Moment hierarchy for the mixed-spin (5/2, 1) Heisenberg model on the two-sublattice honeycomb lattice

Spins 5/2 (A sites) and 1 (B sites) sit on the infinite honeycomb lattice. Its 2D cell has two sites (A, B), and B(−1,0) is B shifted by (−1,0) cells. Each cell's three bonds are equivalent, with J = 1: A–B, A–B(−1,0), A–B(0,−1).
H = Σ J Sᵢ·Sⱼ counts each bond once, with ħ = 1. Bound the ground-state energy per site, e.

Bounds and proved ranges are rounded outwards (lower ends down, upper ends up). Gaps and percentages come from the printed numbers.

Let c be the mean of ⟨S·S⟩ over the bonds. Then e = 1.5 c. Squares give a first bound. Their four-spin terms cancel by S×S = iS, and an unbonded pair is given its extreme S·S.
Let S be B's spin, and L the sum over A, A(1,0), A(0,1). For U = −8.5 S − L + iS×L and V = 8.5 + S·L,
  0 ≤ U†·U + V² = 216.75 + 48S·L + 3L².
On average S·L = 3c and L² ≤ 63.75, so 144c ≥ −408.
Multiplying by 1/96 gives e ≥ −4.2500.

Any state bounds e from above. These repeat a unit along the given cell vectors, perhaps with commuting or disjoint gates on top, so that interval arithmetic can evaluate them on the infinite lattice.
optimized unit | repeated by | e ≤
two unentangled spins | (1,0) (0,1) | −3.75 + 10⁻⁶
two spins with 3 commuting gates exp(−iθSᶻSᶻ), one a bond, in local axes | (1,0) (0,1) | −4.1237
one 6-site cluster | (1,1) (1,−2) | −4.0222
two 6-site clusters joined by six 2-site gates | (3,−3) (1,1) | −4.1682

The matrix ⟨P†Q⟩ over any list of operators is positive semidefinite in every state. A ground state averaged over symmetries keeps its energy, so entries can be equated under translations and 6 point operations, and many vanish or coincide by spin symmetries and time reversal. Optimizing over the remaining entries, or moments, is a semidefinite program, whose dual certificate is verified in interval arithmetic. Lists are centred on A and B, with 1 included, and reach is the sum of an operator's sites' distances from the centre, in bonds. For example, with A, B, B(−1,0) as sites 0 to 2, the matrix's real part, summed over components, includes
P \ Q | S₀ | S₁ | S₂ | iS₀×S₁ | iS₀×S₂
S₀ | 35/4 | c | c | −c | −c
S₁ | c | 2 | ⟨S₁·S₂⟩ | c | 0
S₂ | c | ⟨S₁·S₂⟩ | 2 | 0 | c
iS₀×S₁ | −c | c | 0 | 35/2 − c − ⟨(S₀·S₁)²⟩ | (35/4)⟨S₁·S₂⟩ − Re⟨(S₀·S₁)(S₀·S₂)⟩
iS₀×S₂ | −c | 0 | c | (35/4)⟨S₁·S₂⟩ − Re⟨(S₀·S₁)(S₀·S₂)⟩ | 35/2 − c − ⟨(S₀·S₂)²⟩

rung | operators added (how many at each centre) | moments | e ≥ | relative gap to −4.1682 | seconds
1 | Sᵢ to reach 1 (4+4) | 3 | −6.2750 | 51% | <0.1
2 | Sᵢ to reach 8 (109+109) | 84 | −6.2750 | 51% | 0.2
3 | Sᵢ·Sⱼ on bonds to reach 11 (81+81) | 168 | −6.2750 | 51% | 0.4
4 | Sᵢ×Sⱼ on bonds to reach 11 (81+81) | 330 | −4.3061 | 3.3% | 2
5 | rank-2 SᵢSⱼ on bonds to reach 11 (81+81) | 330 | −4.3061 | 3.3% | 2
6 | products of spins two steps apart to reach 4 (81+81) | 866 | −4.1929 | 0.59% | 4
7 | three-spin products to reach 5 (48+48) | 1373 | −4.1822 | 0.34% | 5
8 | Sᵢ·Sⱼ on bonds to reach 15 (144+144); Sᵢ×Sⱼ on bonds to reach 13 (111+111); rank-2 SᵢSⱼ on bonds to reach 15 (144+144); products of spins two steps apart to reach 10 (405+405); three-spin products to reach 10 (216+216) | 4282 | −4.1810 | 0.31% | 81
Rank 2 is the symmetric traceless part of the tensor product, and pairs two steps apart get all three products. Three-spin products live on connected triples, as Sᵢ(Sⱼ·Sₖ) and Sᵢ·(Sⱼ×Sₖ). The levels of a three-arm star require 3c ≥ −8.5, but rungs 1, 2, 3, 4 and 5 have −12.550, −12.550, −12.550, −8.612 and −8.612. Rung 6 has −8.386.

Starting from rung 7's −4.1822, each group of operators is either dropped or extended by one shell, and the extensions' gains were used to choose rung 8:
operators | e ≥ if dropped | next reach (how many) | moments | e ≥ if extended
Sᵢ | −4.2139 | not run | – | –
Sᵢ·Sⱼ on bonds | −4.1895 | 13 (111+111) | 1441 | −4.1822
Sᵢ×Sⱼ on bonds | −4.3477 | 13 (111+111) | 1509 | −4.1821
rank-2 SᵢSⱼ on bonds | −4.1822 | 13 (111+111) | 1577 | −4.1822
products of spins two steps apart | −4.1891 | 6 (162+162) | 1646 | −4.1813
three-spin products | −4.1929 | 6 (96+96) | 1794 | −4.1814
Dropping Sᵢ×Sⱼ on bonds costs most, 0.1655 or 1182% of that rung's gap. Adding products of spins two steps apart gained 0.1132 at first, but only 0.0069 of that is lost by dropping them now.

Rung 8 raises the −4.2500 worked out above to −4.1810, with a separate certificate that isn't printed. So −4.1810 ≤ e ≤ −4.1682, which is 0.4182 to 0.4310 below the unentangled state's −3.75. Quantum Monte Carlo on 968 sites at temperature 1/20 gives an uncertified −4.1750 ± 0.0008. Minimizing and maximizing a mean under rung 7 and e ≤ −4.1682 bounds it too.
symmetry-averaged mean | rung 8, uncertified | proved range
S·S on A–A(1,0) (2 steps) | 5.970 | 5.839 to 6.080
S·S on A–B(1,−1) (3 steps) | −2.227 | −2.378 to −2.064
S·S on A–B(1,0) (3 steps) | −2.193 | −2.337 to −2.030
S·S on A–A(1,1) (4 steps) | 5.819 | 5.501 to 6.010
S·S on A–A(2,0) (4 steps) | 5.797 | 5.389 to 6.026